Contact wells on a network of wires

A network has the vertices A, B, C, D, wires of lengths AB = 1, BC = 1, BD = 1 and CD = 1, and two infinite leads at A, one infinite lead at B and one infinite lead at D. A continuous ψ on it has the energy ∫ψ′² − Σgᵢψ(i)², with g = (−3/2, 3, 2, 1/2) at the vertices. Enclose the lowest energy E₀.

Bounds are rounded outwards (lower ones down, upper ones up). Gaps and percentages come from the rounded numbers as printed.

At fixed values v on the wells, the least ∫(ψ′² + κ²ψ²) is κv·Mv. A stretch of length L adds coth κL to M's diagonal at both ends and −1/sinh κL between them, and a half-line adds 1. So E₀ ≥ −κ² exactly when κM − diag g ≥ 0, and as no off-diagonal entry is positive it is enough that κ(Mv)ᵢ ≥ gᵢvᵢ for one positive v. Rational e^κ makes M rational.

κ = ln 5 gives (coth, 1/sinh) = (13/12, 5/12) for L = 1. With v = (1, 1, 1, 1),
  (8/3) ln 5 ≥ −3/2, as (Mv)₁ = 37/12 − 5/12 = 8/3
  3 ln 5 ≥ 3, as (Mv)₂ = −5/12 + 17/4 − 5/12 − 5/12 = 3
  (4/3) ln 5 ≥ 2, as (Mv)₃ = −5/12 + 13/6 − 5/12 = 4/3
  (7/3) ln 5 ≥ 1/2, as (Mv)₄ = −5/12 − 5/12 + 19/6 = 7/3
so E₀ ≥ −ln²5 > −2.591.

κ = ln(10/3) gives (coth, 1/sinh) = (109/91, 60/91) for L = 1. With v = (1, 3, 5, 2),
  (111/91) ln(10/3) ≥ −3/2, as (Mv)₁ = 291/91 − 180/91 = 111/91
  (774/91) ln(10/3) ≥ 9, as (Mv)₂ = −60/91 + 1254/91 − 300/91 − 120/91 = 774/91
  (790/91) ln(10/3) ≥ 10, as (Mv)₃ = −180/91 + 1090/91 − 120/91 = 790/91
  (138/91) ln(10/3) ≥ 1, as (Mv)₄ = −180/91 − 300/91 + 618/91 = 138/91
so E₀ ≥ −ln²(10/3) > −1.450.

κ = ln 3 gives (coth, 1/sinh) = (5/4, 3/4) for L = 1. Then v = (1, 4, 8, 3) has Mv = (1/4, 10, 59/4, 3/2), and κv·Mv = (1/4 + 40 + 118 + 9/2) ln 3 < −3/2 + 48 + 128 + 9/2 = Σgv². So E₀ ≤ −ln²3 < −1.206.

So −1.450 ≤ E₀ ≤ −1.206, a gap of 20% of |E₀|. Numerically (uncertified) E₀ ≈ −1.2189. On the same scale the lower bounds −2.591 and −1.450 miss it by 113% and 19%, and the upper by 1.1%.